Onsager's bound for 30 ions in a round harmonic trap

30 classical point ions move in three dimensions, each of charge q = 1. A pair at distance r has the energy qq′/r, and the trap gives each particle ρ²/2, where ρ is its distance from the centre. Enclose the lowest energy E₀.

Bounds are rounded outwards (lower ones down, upper ones up). Gaps come from the printed bounds.

Onsager's idea is to smear each charge over a ball of radius a. By Newton's theorem that can only lower the repulsions, and it adds the self-energy 3q²/(5a). The result is a charged fluid, whose energy is convex in its density, so it can't lie below the fluid's equilibrium.

The fluid. A layer that encloses the charge y balances at ρ³ = y, and adds (3/2)(y²)^(1/3) per unit charge, whose integral is 0.9(y⁵)^(1/3). Here y runs from 0 to 30, so ρ runs from 0 to 3.1072 and the energy is 260.682.

Smearing also raises a particle's trap energy by (3/10)qa². The two costs are least at a³ = q, when the ball has the fluid's density, and then total 0.9q²/a. So a = 1, and with the unrounded a each particle costs 0.9. Subtracting 27.000 gives E₀ ≥ 233.682.

The best of 300 numerical descents gives 233.682 ≤ E₀ ≤ 234.276. Its particles lie at these ρ:
fluid | crystal | 2a | median distance to the nearest particle
0.00–3.11 | 4 at 0.98–1.02, 26 at 2.37–2.51 | 2.00 | 1.61

Overlapping balls account for 13.8% of the gap (uncertified, from unrounded values): 95 pairs within 2.00, the closest at 1.55. The rest is the smeared crystal's energy above the fluid's. Relative to the correlation energy, 26.41, by which the crystal undercuts the 260.682 of the fluid, the gap is 2.2%. Other shapes, each at its best size, do no better:
smearing | lower bound | gap
hollow spheres | 232.33 | 7.4%
Gaussian clouds | 232.76 | 5.7%

By the virial theorem the trap holds a third of E₀, so in any ground state its energy is between 77.894 and 78.092, and the root-mean-square ρ between 2.2788 and 2.2817.